Is there a complete gap above band 6 of a simple cubic lattice with space group P4₂32?

An atom in the infinite continuum has H = −∇² + V with

V = 4 sin x sin y sin z + 2 (cos 2x cos y − cos 2x cos z + cyclic).

Lengths are in units of a/2π and energies of (2πħ/a)²/2m, for a cube of side a. Reciprocal vectors G = (h, j, l) have integer entries, and |G|² = h² + j² + l². Bound Δ = min E₇(k) − max E₆(k), over the whole Brillouin zone of the primitive cell. “+ cyclic” adds the two images, under x → y → z → x, of all the terms before it in its sum.

Bounds are rounded outwards (lower ones down, upper ones up), and squared distances are rounded up. Percentages and bounds on Δ come from the printed numbers, unless marked “before rounding” or “by slope”.

Term by term V ≥ −(4×1 + 2×6) = −16, and subdividing the cell proves V ≥ v = −8.01. Treated as separate oscillators (uncertified), the wells give Δ ≈ 0.59.

well at (in units of π) | per primitive cell | V | curvatures κ | quanta √(2κ) | lowest level
(0, 1, 1/2) | 6 | −8.00 | 8.00, 16.0, 16.0 | 4.00, 5.66, 5.66 | −0.34
(1/2, 1/2, 3/2) | 4 | −4.00 | 4.00, 4.00, 4.00 | 2.83, 2.83, 2.83 | 0.25

Symmetry and time reversal leave 1/48 of the zone, a tetrahedron with corners Γ = (0, 0, 0), X = (1/2, 0, 0), M = (1/2, 1/2, 0) and R = (1/2, 1/2, 1/2), where |k|² ≤ 3/4. Plane waves up to a cutoff give upper bounds. On the rest H(k) ≥ d(G) = (|G| − |k|max)² − 8.01. If every d exceeds −0.2, subtracting Σ V|G⟩⟨G|V/(d + 0.2) over them (Schur) gives a lower matrix, whose levels below −0.2 are lower bounds at every k. Where a coarse search puts the edges, the two matrices give:

G² up to | waves | least d | E₆ at X | E₇ at R
3 | 27 | (√4 − 0.866)² − 8.01 ≈ −6.7 | ≤ 0.356, no lower bound | ≤ 0.462, no lower bound
6 | 81 | (√8 − 0.866)² − 8.01 ≈ −4.2 | ≤ −0.783, no lower bound | ≤ −0.377, no lower bound
10 | 147 | (√11 − 0.866)² − 8.01 ≈ −2.0 | ≤ −1.062, no lower bound | ≤ −0.545, no lower bound
16 | 257 | (√17 − 0.866)² − 8.01 ≈ 2.6 | [−1.628, −1.313] | [−0.758, −0.665]
22 | 461 | (√24 − 0.866)² − 8.01 ≈ 8.3 | [−1.387, −1.365] | [−0.692, −0.681]

With 461 waves, the symmetry points and corners show that Δ ≤ −0.681 + 1.387 = 0.706:

k | levels for V = 0 | lower bands, roughly | E₆ | E₇
Γ | 0, 1 (×6) | −1.84, −1.52, −1.52, −1.48, −1.48 | [−1.498, −1.479] | [−0.283, −0.274]
X | 1/4 (×2), 5/4 (×8) | −1.72, −1.72, −1.56, −1.47, −1.46 | [−1.387, −1.365] | [−0.564, −0.557]
M | 1/2 (×4), 3/2 (×8) | −1.70, −1.65, −1.57, −1.57, −1.43 | [−1.420, −1.396] | [−0.354, −0.340]
R | 3/4 (×8) | −1.64, −1.64, −1.64, −1.46, −1.46 | [−1.485, −1.454] | [−0.692, −0.681]

In between, use that H(k) − |k|² is affine in k. Cut the domain into eight cells and freeze the six lowest states of each centre. Their top Ritz value is at least E₆ and convex in k, so the corners prove E₆ ≤ −1.286:

corners (worst 6 cells) | top Ritz value there
(1/4, 0, 0), X, (1/4, 1/4, 0), (1/4, 1/4, 1/4) | −1.373, −1.286, −1.366, −1.325
(1/4, 1/4, 0), X, (1/2, 1/4, 0), (1/4, 1/4, 1/4) | −1.364, −1.288, −1.346, −1.332
(1/4, 1/4, 1/4), X, (1/2, 1/4, 0), (1/2, 1/4, 1/4) | −1.333, −1.292, −1.348, −1.371
Γ, (1/4, 0, 0), (1/4, 1/4, 0), (1/4, 1/4, 1/4) | −1.400, −1.377, −1.357, −1.308
(1/4, 1/4, 1/4), (1/2, 1/4, 1/4), M, (1/2, 1/2, 1/4) | −1.320, −1.372, −1.319, −1.390
(1/4, 1/4, 1/4), (1/2, 1/4, 0), M, (1/2, 1/4, 1/4) | −1.324, −1.350, −1.322, −1.370

For E₇, cut the domain afresh, and in each cell add to the lower matrix a large multiple of the projector on the centre's six lowest states. That has rank six, so the least eigenvalue μ is still at most E₇. For any point c, μ − |k − c|² is concave in k, so its least value at the corners bounds the whole cell. With rounded entries this gives E₇ ≥ −0.701:

corners (worst 6 cells) | μ there | c | squared distance to c | least difference
(7/16, 7/16, 7/16), (1/2, 3/8, 3/8), (1/2, 1/2, 3/8), R | −0.676, −0.650, −0.671, −0.701 | R | 0.012, 0.032, 0.016, 0 | −0.701
(3/8, 3/8, 3/8), (1/2, 3/8, 3/8), (1/2, 1/2, 3/8), (7/16, 7/16, 7/16) | −0.626, −0.646, −0.675, −0.675 | (0.47, 0.47, 0.41) | 0.020, 0.012, 0.004, 0.003 | −0.679
(3/8, 3/8, 3/8), (1/2, 3/8, 3/8), (1/2, 1/2, 1/4), (1/2, 1/2, 3/8) | −0.632, −0.648, −0.605, −0.672 | (1/2, 1/2, 3/8) | 0.032, 0.016, 0.016, 0 | −0.672
(3/8, 3/8, 3/8), (1/2, 1/4, 1/4), (1/2, 1/2, 1/4), (1/2, 3/8, 3/8) | −0.631, −0.539, −0.612, −0.646 | (0.5, 0.38, 0.38) | 0.016, 0.034, 0.032, 0.001 | −0.647
Γ, X, M, (1/4, 1/4, 1/4) | −0.425, −0.622, −0.477, −0.480 | (0.45, 0.11, 0) | 0.215, 0.015, 0.155, 0.123 | −0.640
(1/4, 1/4, 1/4), (1/2, 1/4, 1/4), (1/2, 1/2, 1/4), (3/8, 3/8, 3/8) | −0.476, −0.543, −0.623, −0.627 | (0.43, 0.43, 0.32) | 0.070, 0.043, 0.015, 0.010 | −0.638

Conversely, E₆ ≥ −1.387 at X and E₇ ≤ −0.681 at R, so Δ ≤ 0.706. The slack is the distance to that, as a share of its size. Now bisect the worst cell repeatedly, each half keeping its parent's bound if that is better. Here the corner values and distances aren't rounded. For comparison, the last column uses only that √(E + 8.01) has slope at most 1 in k, with at least as many cells.

cells | max E₆ ≤ | min E₇ ≥ | Δ ≥ | slack | time | Δ ≥, by slope
1 + 1 | −1.104 | −0.879 | 0.225 | 68% | 1.0 s | −4.060
8 + 8 | −1.286 | −0.701 | 0.585 | 17% | 7.6 s | −1.701
40 + 8 | −1.352 | −0.701 | 0.651 | 7.8% | 14 s | −0.659

So 0.651 ≤ Δ ≤ 0.706, and the gap is complete. Before rounding, the cutoff's uncertainty in the two levels behind the upper bound makes up 59% of this interval. Discarding the cells whose bounds rule them out puts the minimum within 0.18 of R, up to symmetry. The oscillator estimate is about 0.84 to 0.91 times the gap.

The same proof at other depths gives:

V scaled by | max E₆ | min E₇ | Δ
0.25 | [1.117, 1.120] | [0.694, 0.697] | [−0.426, −0.420]
0.5 | [0.539, 0.559] | [0.270, 0.274] | [−0.289, −0.265]
0.75 | [−0.345, −0.337] | [−0.155, −0.151] | [0.182, 0.194]
1 | [−1.387, −1.352] | [−0.701, −0.681] | [0.651, 0.706]

The gap opens between 0.5 and 0.75 times this depth.